Choosing moments to bound the energy of a six-site cluster with seven bonds in the Hubbard model

The six sites have one orbital each, and the seven bonds are 1–2–3–4–5–6, 1–6 and 2–4. The Hamiltonian is H = −t Σ hᵢⱼ + U Σ nᵢ↑nᵢ↓, where hᵢⱼ = Σσ (c†ᵢσ cⱼσ + h.c.) hops along a bond. Here t = −1 and U = 4, so energies are in units of |t|.

E₀ is the lowest energy of this finite lattice model with six electrons. Which of 11 families of constraints raise a lower bound on it most?

Bounds are rounded outwards (lower ones down, upper ones up), and in the table of candidates, shares between 1.5% and 2% are rounded down. Unless stated otherwise, gaps and percentages come from the printed numbers.

The one-electron levels are −1.757, −1.618, −0.820, 0.618, 1.139 and 2.438, so six free electrons close a shell below a gap of 1.438, at a total of −8.39. With the interaction, the best determinant found, which breaks spin symmetry with |n↑ − n↓| up to 0.75, gives E₀ ≤ −2.932908, and a Lanczos vector of spin 0 over 400 determinants gives E₀ ≤ −3.811755. Their difference, 0.878847, serves as the correlation energy.

A ground state makes the matrix ⟨A†B⟩ positive semidefinite for A, B in any list of operators, and has ⟨A†(Σnᵢ − 6)⟩ = 0, so the least ⟨H⟩ under these conditions is a lower bound. The first list has 1, cᵢσ, nᵢ, nᵢ↑nᵢ↓, cᵢ↑cᵢ↓, the spins Sᵢ and their adjoints. Averaging over spin rotations and the symmetry (1↔5, 2↔4) leaves 69 unknown moments, and the bound is −8.113527. No state has the optimal moments found. They make site 2 empty, single and double with probabilities p₀ = 0.000, p₁ = 1.000 and p₂ = 0.000, for which Cauchy–Schwarz limits √(⟨h₁₂⟩² + ⟨h₂₃⟩² + ⟨h₂₄⟩²) to √(8p₁)(√p₀ + √p₂) = 0.00, yet they have √(1.373² + 1.279² + 0.252²) = 1.89.

At site 2 the equations of motion are
  [c₂↑, H] = c₁↑ + c₃↑ + c₄↑ + 4n₂↓c₂↑,
  [n₂↓c₂↑, H] = 4n₂↓c₂↑ + (n₂↓c₁↑ − S⁻₂c₁↓ + c†₁↓c₂↑c₂↓) + (n₂↓c₃↑ − S⁻₂c₃↓ + c†₃↓c₂↑c₂↓) + (n₂↓c₄↑ − S⁻₂c₄↓ + c†₄↓c₂↑c₂↓).
They suggest some of these 11 candidates, each taken together with adjoints, spin-rotated images and i ↔ j:
- Hubbard operators: nᵢ↓cᵢ↑ on the 6 sites
- bond hops: c†ᵢσ cⱼσ′ on the 7 bonds
- bond pairs: cᵢσ cⱼσ′ on the 7 bonds
- spin-dressed electrons: Sᶻᵢcⱼ↑ + S⁻ᵢcⱼ↓ on the 7 bonds
- charge-dressed electrons: nᵢcⱼ↑ on the 7 bonds
- pair-dressed holes: c†ⱼ↓cᵢ↑cᵢ↓ on the 7 bonds
- spin-3/2 operators: S⁺ᵢcⱼ↓ on the 7 bonds
- exchange operators: Sᵢ·Sⱼ on the 7 bonds
- distant spin dressings: Sᶻᵢcₖ↑ + S⁻ᵢcₖ↓ on the 7 pairs i, k two bonds apart
- distant pair dressings: c†ₖ↓cᵢ↑cᵢ↓ on the 7 pairs i, k two bonds apart
- three-site operators: the spin-½ parts of c†cc, one factor per site, on the 8 connected triples

Each round tries every candidate left. The table gives the share of the remaining gap that it closes, and the best is kept. A row ends when its family is kept. We stop after six rounds. Figures for sets whose bounds aren't printed use unrounded values.

candidate | round 1 | round 2 | round 3 | round 4 | round 5 | round 6
Hubbard operators | 84%
bond hops | 84% | 17% | 7% | 1% | 1.5% | 0.2%
bond pairs | 59% | 1% | 0% | 0% | 1.6% | 7%
spin-dressed electrons | 0% | 68%
charge-dressed electrons | 63% | 27% | 12% | 8% | 35%
pair-dressed holes | 53% | 13% | 9% | 11% | 17% | 53%
spin-3/2 operators | 0% | 0% | 10% | 1% | <0.1% | 0%
exchange operators | 0% | 0% | 0.2% | 0.2% | 0.2% | <0.1%
distant spin dressings | 0% | 20% | 50%
distant pair dressings | 6% | 1.9% | 6% | 4% | 16% | 23%
three-site operators | 0% | 21% | 41% | 40%

round | added | moments | largest block | seconds for the kept set | E₀ ≥ | gap/correlation energy
1 | Hubbard operators | 94 | 8 | 0.03 | −4.496927 | 78%
2 | spin-dressed electrons | 188 | 15 | 0.06 | −4.030110 | 25%
3 | distant spin dressings | 322 | 22 | 0.1 | −3.920959 | 12%
4 | three-site operators | 996 | 46 | 1.6 | −3.877466 | 7.5%
5 | charge-dressed electrons | 1147 | 53 | 2.4 | −3.854668 | 4.9%
6 | pair-dressed holes | 1333 | 60 | 2.7 | −3.832132 | 2.3%

The spin-dressed electrons work together with the Hubbard operators: they raise the bound by under 0.001 in round 1, but by 0.466817 in round 2. Once the Hubbard operators are in, the gain from bond hops falls from 3.614 to 0.118. Leaving one family out of the final set multiplies its gap by 2.3 (Hubbard operators), 5.2 (spin-dressed electrons), 1.72 (distant spin dressings), 3.0 (three-site operators), 2.7 (charge-dressed electrons) and 2.1 (pair-dressed holes).

Here are some uncertified moments of the optima found, beside the symmetry-averaged trial state's. Spin correlations are left out where the energy needn't fix them yet.

moment | round 1 | round 2 | round 6 | trial state
⟨n₁⟩ | 0.983 | 0.959 | 0.949 | 0.947
⟨n₂⟩ | 1.011 | 1.012 | 1.012 | 1.012
⟨n₃⟩ | 1.015 | 1.066 | 1.088 | 1.091
⟨n₆⟩ | 0.998 | 0.993 | 0.991 | 0.990
⟨n₁↑n₁↓⟩ | 0.083 | 0.088 | 0.091 | 0.092
⟨n₂↑n₂↓⟩ | 0.109 | 0.122 | 0.126 | 0.129
⟨n₃↑n₃↓⟩ | 0.086 | 0.139 | 0.162 | 0.166
⟨n₆↑n₆↓⟩ | 0.094 | 0.102 | 0.106 | 0.108
⟨h₁₂⟩ | −0.992 | −1.086 | −1.083 | −1.093
⟨h₁₆⟩ | −1.070 | −1.048 | −1.043 | −1.046
⟨h₂₃⟩ | −0.948 | −1.004 | −1.040 | −1.050
⟨h₂₄⟩ | −0.725 | −0.391 | −0.311 | −0.305
⟨S₁·S₂⟩ | – | −0.346 | −0.327 | −0.324
⟨S₁·S₆⟩ | – | −0.341 | −0.314 | −0.308
⟨S₂·S₃⟩ | – | −0.308 | −0.304 | −0.300
⟨S₂·S₄⟩ | – | −0.017 | 0.061 | 0.068

The mean occupations per one-electron orbital, each rounded on its own, are:

level | round 1 | round 2 | round 6 | trial state
−1.757 | 1.864 | 1.842 | 1.833 | 1.836
−1.618 | 1.827 | 1.775 | 1.750 | 1.755
−0.820 | 1.526 | 1.677 | 1.733 | 1.742
0.618 | 0.472 | 0.309 | 0.272 | 0.259
1.139 | 0.243 | 0.265 | 0.266 | 0.262
2.438 | 0.068 | 0.133 | 0.147 | 0.145

With the multipliers checked in interval arithmetic, the families kept give −3.832132 ≤ E₀ ≤ −3.811755. For other values of U, here is the bracket with the first list and Hubbard operators, and the share of it that one more family closes.

U | −8 | −2 | 1 | 2 | 8 | 16
E₀ ≤ | −26.301 | −11.863 | −6.936 | −5.679 | −2.094 | −1.078
E₀ ≥ | −26.950 | −12.045 | −7.001 | −5.933 | −2.934 | −1.657
bond hops | 3% | 4% | 11% | 20% | 13% | 13%
bond pairs | 0% | 0% | 0% | 0% | 4% | 5%
spin-dressed electrons | 17% | 47% | 69% | 71% | 68% | 74%
charge-dressed electrons | 46% | 47% | 45% | 39% | 21% | 17%
pair-dressed holes | 28% | 28% | 22% | 18% | 9% | 6%
spin-3/2 operators | 0% | 0% | 0% | 0% | 0% | 0%
exchange operators | 0% | 0% | 0% | 0% | 0% | 0%
distant spin dressings | 2% | 15% | 28% | 26% | 14% | 8%
distant pair dressings | 6% | 11% | 9% | 6% | 1% | 0.1%
three-site operators | 17% | 39% | 40% | 33% | 13% | 6%